Magnetization steps of spins 1/2 on a closed ladder of 6 rungs with crossed diagonals

All 12 sites have spin s = 1/2. H = Σ J Sᵢ·Sⱼ over 30 bonds:
J = 1 on the path 1–2–…–12, 1–6, 1–7, 1–8, 1–12, 2–7, 2–8, 2–9, 3–8, 3–9, 3–10, 4–9, 4–10, 4–11, 5–10, 5–11, 5–12, 6–11, 6–12, 7–12
Bound the lowest energy E(S) of each total spin. With M the total Sᶻ, which M are provably the ground state's in H − hM?

Bounds on E(S) are rounded outwards (lower ones down, upper ones up). Gaps, steps and percentages come from the printed numbers.

The polarized state has E(6) = 30×0.25 = 7.5. A magnon Σ uᵢS⁻ᵢ lowers this by ε if εuᵢ = Σⱼ J sⱼ(uᵢ − uⱼ). Here Σⱼ J sⱼ is 2.5 on every site, which leads to ε(ε − 1)²(ε − 3)⁸(ε − 4) = 0. The largest ε is 4. Magnons are bosons whose hard cores and SᶻSᶻ repulsion (J > 0) only raise the energy, so E(6 − k) ≥ 7.5 − 4k, and ε is the saturation field. A mode with this ε has u = 1 on {1,3,5,7,9,11} and −1 on {2,4,6,8,10,12}.

For S = 2, split H − 2M into solvable pieces and their symmetry images, whose minima add up to a lower bound. S(A) sums the spins on the sites A, and a ⊗ b → c gives the sizes of two spins and of their sum. M′ is a piece's own M:
  −S₁·S₇ is least at 1/2 ⊗ 1/2 → 1: −0.25; likewise S₂·S₈, S₃·S₉, S₄·S₁₀, S₅·S₁₁ and S₆·S₁₂
  0.5 S(1,2,7,8)² − M′ is least at spin 0: 0.5×0 − 1×0 = 0 [6 images]
Bonds in several pieces get their full J: 2×1 − 1 = 1 on 1–7 (and bonds equivalent by symmetry). The pieces' fields total 2×1 = 2 on every site. Subtract the squares' s(s+1) terms, 9. The sum is −6×0.25 − 9 = −10.5, so at M = S, E(S) ≥ −10.5 + 2S.

A moment bound minimizes ⟨H⟩ requiring only ⟨O†O⟩ ≥ 0 for spin polynomials O of a given degree (at degree 3, scalars and vectors on connected sites), and that S² acts as S(S+1) in the moments used. From degree 2 it also uses two facts about a sector's lowest state: ⟨[H, Sᵢ·Sⱼ×Sₖ]⟩ = 0, and ⟨[O, [H, O]]⟩ ≥ 0 for O = Σ c Sᵢ·Sⱼ. At S = 2 the sizes are 4 (<0.1 s), 30 (<0.1 s) and 81 (0.1 s) moments. Certified bounds on E(S), with the pieces retuned for each S:
S | multiplets | magnons ≥ | pieces ≥ | degree 1 ≥ | degree 2 ≥ | degree 3 ≥ | trial ≤
5 | 11 | 3.500 | 3.500 | −3.501 | 3.499 | 3.499 | 3.500
4 | 54 | −0.500 | −0.500 | −6.834 | −0.046 | 0.003 | 0.011
3 | 154 | −4.500 | −4.250 | −9.501 | −2.900 | −2.839 | −2.798
2 | 275 | −8.500 | −6.500 | −11.501 | −5.030 | −4.989 | −4.961
1 | 297 | −12.500 | −8.000 | −12.834 | −6.448 | −6.421 | −6.396
0 | 132 | −16.500 | −9.000 | −13.501 | −7.140 | −7.119 | −7.117

Relative to the spectrum's width, about 7.5 + 7.117 = 14.617, the worst gaps to the trial energies are 64% for magnons (at S = 0), 13% for pieces (at S = 0), 48% for degree 1 (at S = 5), 0.70% for degree 2 (at S = 3) and 0.28% for degree 3 (at S = 3).

M = S is lowest wherever its trial energy − hS is below the lower bound − hS′ of every other spin S′. That proves these steps below saturation:
  M = 0 between h = 0 and −6.421 + 7.117 = 0.696
  M = 1 between h = −6.396 + 7.119 = 0.723 and −4.989 + 6.396 = 1.407
  M = 2 between h = −4.961 + 6.421 = 1.46 and −2.839 + 4.961 = 2.122
  M = 3 between h = −2.798 + 4.989 = 2.191 and 0.003 + 2.798 = 2.801
  M = 4 between h = 0.011 + 2.839 = 2.85 and 3.5 − 0.011 = 3.489
  M = 5 between h = 3.5 − 0.003 = 3.497 and 7.5 − 3.5 = 4
The widest of these, at M = 0, spans 17% of the saturation field.